Is there a gap in a qutrit chain with the moves 01 ↔ 10 and 11 ↔ 20?

Each site of an infinite chain has the states |0⟩, |1⟩, |2⟩, and H = Σhᵢ, where hᵢ acts on 2 consecutive sites as 2P₁ + 3P₂ + (1/2)P₃, with orthogonal projectors on
P₁: |01⟩ − |10⟩
P₂: |11⟩ − |20⟩
P₃: the span of |02⟩, |12⟩
Bound Δ, the infimum of the positive spectrum over all finite defects and domain walls between zero-energy states.

Lower bounds on the levels εₘ are rounded down.

The moves conserve the count N(1) + 2N(2). Up to period 3, the repeating patterns on which no term acts are 0 and 2.

On 3 sites, h₁+h₂ splits the strings on which it acts into connected classes:
001 010 100: [[1,−1,0], [−1,2,−1], [0,−1,1]], eigenvalues 0, 1, 3
002 (and 5 more with this spectrum): 1/2
011 020 101 110 200: [[5,−3,−2,0,0], [−3,4,0,0,0], [−2,0,4,−2,0], [0,0,−2,5,−3], [0,0,0,−3,3]]/2, characteristic polynomial 8x⁵ − 84x⁴ + 298x³ − 402x² + 165x − 9, eigenvalues 0.0641, 0.590, 1.89, 3.67, …
012 102: [[3,−2], [−2,3]]/2, eigenvalues 1/2, 5/2
111 120 201 210: [[6,−3,−3,0], [−3,4,0,0], [−3,0,5,−2], [0,0,−2,2]]/2, characteristic polynomial 8x⁴ − 68x³ + 164x² − 111x + 9, eigenvalues 0.0935, 0.955, 2.59, 4.86
112 202: [[4,−3], [−3,4]]/2, eigenvalues 1/2, 7/2
211 220: [[3,−3], [−3,3]]/2, eigenvalues 0, 3

Lower bounds. Let εₘ be the least nonzero level of m consecutive terms with open ends. Terms more than 1 apart commute, so their products are ≥ 0, and ‖h‖ ≤ 3. Squaring the block and adding its translates, as Knabe did, then gives Δ ≥ (mεₘ − 3)/(m − 1), which no length below makes positive. A semidefinite program also looks for a γ for which H² − γH splits into positive m-term pieces and positive distant products, so Δ ≥ γ.
m | largest matrix | εₘ ≥ | in the class of | unknowns in the program | γ | seconds
2 | 5 | 0.0640 | 011 | 4 | fails (≈ −1.5) | 0.01
3 | 12 | 0.0730 | 0011 | 41 | none | 0.03
4 | 30 | 0.0708 | 00011 | 249 | none | 0.08
5 | 76 | 0.0656 | 000011 | – | not run | 0.05
6 | 196 | 0.0596 | 0000011 | – | not run | 0.1

Upper bounds. H maps a finite defect in such patterns only to other shapes and positions of it, and any positive level among these is at least Δ (z is the Bloch phase per step, tried at ±1). A search of hundreds of defects for low levels gave these examples:
- …000 211 222… and …000 220 222… form a closed class, which stays in place. On it 2H = [[5,−3], [−3,5]]. Here the lowest level is 1.
- …000 222… cannot move. On it H = 1/2.
- …000 1 000… only hops, in steps of 1. On it H = 2 − z − z⁻¹. Its rank is 0 at z = 1 but 1 at z = −1. So a band rises continuously from zero, as about 1.0 times the squared change in wave number.

Hence Δ = 0, and no block of any length could give a positive bound.